The one-dimensional soft-Coulomb model of [Li–H–H–H]³⁺

Three electrons on a continuous line repel by w(r) = 1/√(r² + 0.5625), in atomic units. Fixed nuclei of charges 3, 1, 1 and 1 at x = −3.25, −1.25, 0.25 and 3.25 attract each with v(x) = −3/√((x + 3.25)² + 0.5625) − 1/√((x + 1.25)² + 0.5625) − 1/√((x − 0.25)² + 0.5625) − 1/√((x − 3.25)² + 0.5625). E is the lowest doublet, and E′ the lowest quartet. Nuclear repulsion is not included.

Bounds, including those on v and orbital energies, are rounded outwards (lower ones down, upper ones up). Gaps come from the printed numbers.

Cutting the line at ±10 with Neumann conditions can only lower E, and v ≥ −0.729 outside. With one, two or three electrons out there, their repulsion dropped and the rest bounded as below, the energy is at least −7.054 − 0.729 = −7.783, −3.996 − 2 × 0.729 = −5.454 or −3 × 0.729 = −2.187. So a lower bound for |x| < 10 holds on the whole line, up to −7.783.

At the nuclei, v(−3.25) = −4 − 1/√4.5625 − 1/√12.8125 − 1/√42.8125 = −4.900, v(−1.25) = −3/√4.5625 − 4/3 − 1/√2.8125 − 1/√20.8125 = −3.553, v(0.25) = −3/√12.8125 − 1/√2.8125 − 4/3 − 1/√9.5625 = −3.091 and v(3.25) = −3/√42.8125 − 1/√20.8125 − 1/√9.5625 − 4/3 = −2.334. Inside the cuts, orbitals 1 to 5 have energies of at least −3.996, −3.091, −2.501, −2.039, −1.793. Dropping w gives E ≥ −2 × 3.996 − 3.091 = −11.083.

A preliminary trial state gives E ≤ −9.16. Bazley's inequality w ≥ P[P(w + c)⁻¹P]⁻¹P − c holds for any projection P and shift c > 0. If P keeps the orbital products with energy under the cutoff −9.16 + 3c, all others stay at or above −9.16, and a finite matrix gives the bound. Projected singly, the pairs in the orbitals (1,1,2), even or odd under exchange, would trade means for harmonic means:
pair | number | ⟨w⟩ | 1/⟨1/(w + 0.2)⟩ − 0.2
(1,1) even | 1 | 0.987 | 0.908
(1,2) odd | 1.5 | 0.605 − 0.091 ≈ 0.514 | 0.464
(1,2) even | 0.5 | 0.605 + 0.091 ≈ 0.696 | 0.575
First order is about −11.083 + 0.987 + 1.5 × 0.514 + 0.5 × 0.696 ≈ −8.977. The cutoff −8.56 keeps 18 doublets and gives −9.202. The best trial state's main configurations in the first eight orbitals have these uncertified weights.
orbitals | energy | in that matrix's lowest state | in the best trial state
(1,1,2) | −2 × 3.996 − 3.091 = −11.083 | 0.7837 | 0.7740
(1,1,3) | −2 × 3.996 − 2.501 = −10.493 | 0.1839 | 0.1869
(1,1,4) | −2 × 3.996 − 2.039 = −10.031 | 0.0170 | 0.0180
(1,2,3) | −3.996 − 3.091 − 2.501 = −9.588 | 0.0062 | 0.0064
(1,2,4) | −3.996 − 3.091 − 2.039 = −9.126 | 0.0035 | 0.0043
(1,1,5) | −2 × 3.996 − 1.793 = −9.785 | 0.0026 | 0.0030
(2,2,3) | −2 × 3.091 − 2.501 = −8.683 | 0.0012 | 0.0016
all others | – | 0.0019 | 0.0058

Rayleigh–Ritz with walls at ±10 gives upper bounds, and gaps are relative to w's effect, 1.91.
c | cutoff | Neumann states | lower | upper | gap | time
0.2 | −8.56 | 18 | −9.202 | −9.157 | 2.4% | 30 ms
0.5 | −7.66 | 44 | −9.184 | −9.163 | 1.1% | 30 ms
1 | −6.16 | 145 | −9.1734 | −9.1672 | 0.32% | 50 ms
2 | −3.16 | 740 | −9.1699 | −9.1685 | 0.073% | 0.25 s
So −9.1699 ≤ E ≤ −9.1685. Removing electrons in turn (the least spin is lowest, by Lieb–Mattis) leaves [Li–H–H–H]⁴⁺ in [−7.05313, −7.05311], costing 2.11537 to 2.11679, then [Li–H–H–H]⁵⁺ in [−3.99559, −3.99558], costing 3.05752 to 3.05755.

The same method encloses the other state.
state | bound without w (inside the cuts) | main orbitals and weight | lower | upper | minus E
lowest quartet | −9.588 | (1,2,3), 74% | −8.24344 | −8.24324 | [0.92506, 0.92666]

Moving the four nuclei gives:
spacings | nuclear repulsion | that plus E | E′ − E
1, 0.5, 2 | 6.9877 | [−4.3153, −4.3134] | [1.4279, 1.4313]
1.5, 1, 2.5 | 4.9941 | [−5.0453, −5.0438] | [1.06941, 1.07176]
2, 1.5, 3 | 3.83997 | [−5.3300, −5.3285] | [0.92506, 0.92666]
2.5, 2, 3.5 | 3.1080 | [−5.4499, −5.4472] | [0.86660, 0.86983]
3.5, 3, 4.5 | 2.2440 | [−5.5348, −5.5282] | [0.86823, 0.87554]
The total falls at each step outwards.